A moment hierarchy for spins 5/2 on a polyhedron of 4 triangles, 8 quadrilaterals and 6 hexagons

All 24 sites have spin s = 5/2. H = Σ J Sᵢ·Sⱼ over 40 bonds:
J = 1 on the path 1–2–…–24, 1–6, 1–9, 2–17, 3–18, 3–24, 4–22, 5–12, 6–8, 7–12, 9–15, 10–14, 11–14, 13–21, 16–20, 17–19, 20–23, 22–24
It has 4.7×10¹⁸ states and 8 site symmetries. Enclose its ground-state energy E₀.

Bounds are rounded outwards (lower ones down, upper ones up). Gaps and percentages come from the printed bounds.

Luttinger–Tisza. As a matrix, J + diag(μ) ⪰ 0 for μ = 2.93 on {1,2,4,5,13,15,16,21}, 3.82 on {3,9,12,20}, 3.38 on {6,14,17,22} and 1.67 on {7,8,10,11,18,19,23,24}. Then H + ½Σ μSᵢ² is a sum of squares, and E₀ ≥ −½Σ μ s(s+1) = −½(8×2.93×8.75 + 4×3.82×8.75 + 4×3.38×8.75 + 8×1.67×8.75) ≥ −287.00. With s² instead, unentangled states have ⟨H⟩ ≥ −205.00.

Or split H into solvable pieces and their symmetry images, and add up the minima. S(A) sums the spins on the sites A:
  S₃·S(2,4,18,24) ≥ −(5/2)×(10 + 1) = −27.5; likewise S₉·S(1,8,10,15), S₁₂·S(5,7,11,13) and S₂₀·S(16,19,21,23)
  0.5 S₁·S(2,6) ≥ −0.5×(5/2)×(5 + 1) = −7.5 [8 images]
  0.5 S₆·S(1,5) ≥ −0.5×(5/2)×(5 + 1) = −7.5; likewise S₁₄·S(13,15), S₁₇·S(2,16) and S₂₂·S(4,21)
  0.5 S(6,7,8)² ≥ 0.5×(1/2)×(3/2) = 0.375; likewise S(10,11,14)², S(17,18,19)² and S(22,23,24)²
Pairs in several pieces get their full J: 2×0.5 = 1 on 1–2, 1–6 (and pairs equivalent by symmetry). Subtract the squares' s(s+1) terms, 6×8.75 = 52.5. So E₀ ≥ −4×27.5 − 8×7.5 − 4×7.5 + 4×0.375 − 52.5 = −251. Luttinger–Tisza's optimum would make S₃·S(2,4,18,24) ≈ −33.4, below its minimum.

Matrix-product states of spin 0 keeping 10, 30, 100 and 300 multiplets (88 s) certify E₀ ≤ −218.06, −224.18, −225.66 and −225.86. From below, minimize ⟨H⟩ over moments that obey ⟨O†O⟩ ≥ 0 for O in a growing span of operators, and two commutator conditions that any ground state meets. Quadratics are Sᵢ·Sⱼ, Sᵢ×Sⱼ and the symmetric traceless tensors SᵢᵃSⱼᵇ (also with i = j). Gaps are relative to the best trial energy, −225.86:
  the identity and the 24 spins, which is Luttinger–Tisza with the best μ (43 moments, <0.1 s): E₀ ≥ −286.42, gap 27%
  + quadratics on the 40 bonds (495 moments, 0.2 s): E₀ ≥ −230.15, gap 1.9%
  + quadratics on 108 pairs within distance 2 (2143 moments, 5 s): E₀ ≥ −228.18, gap 1.0%
  + ⟨[H, Sᵢ·Sⱼ×Sₖ]⟩ = 0 on connected sites (2143 moments, 5 s): no gain at this precision
  + ⟨[O†, [H, O]]⟩ ≥ 0 on bonds (2143 moments, 7 s): no gain at this precision
So −9.508 ≤ E₀/24 ≤ −9.410. Entanglement gains at least −205 + 225.86 = 20.86, and the enclosure's width, 2.32, is 11% of that.

The quadratics gain 58.24 in reaching −228.18. That bound falls to −234.08 (10% of the gain lost) without Sᵢ·Sⱼ, falls to −274.08 (79% of the gain lost) without Sᵢ×Sⱼ and barely changes without the tensors.

Uncertified mean ⟨Sᵢ·Sⱼ⟩ in the last relaxation (trial state in brackets), for 64 of the 276 pairs:
  distance 1: −6.99 (−6.86) on 4 pairs like 1–2, −6.63 (−6.63) on 8 pairs like 1–6, −6.24 (−6.26) on 8 pairs like 1–9, −6.60 (−6.55) on 8 pairs like 3–18, −4.49 (−4.52) on 8 pairs like 6–7, −2.15 (−1.69) on 4 pairs like 7–8
  distance 2: 5.16 (5.12) on 8 pairs like 1–3
  distance 3: −5.50 (−5.54) on 8 pairs like 1–4
  distance 4: 5.03 (5.04) on 4 pairs like 1–13
  distance 5: −5.07 (−5.15) on 4 pairs like 1–21
The pieces' gap of 11% arises as the trial state's unrounded correlations give S₃·S(2,4,18,24) ≈ −25.6 against −27.5, 0.5 S₁·S(2,6) ≈ −6.75 against −7.5, 0.5 S₆·S(1,5) ≈ −6.63 against −7.5 and 0.5 S(6,7,8)² ≈ 2.4 against 0.375.

With ⟨H⟩ at most the trial energy, quadratics and commutators certify that in any ground state ⟨Sᵢ·Sⱼ⟩, averaged over the 4 pairs like 7–8, is in [−5.13, 2.01], which leaves its sign open. Likewise S(S+1) ≤ 28.9, so the total spin is at most 4.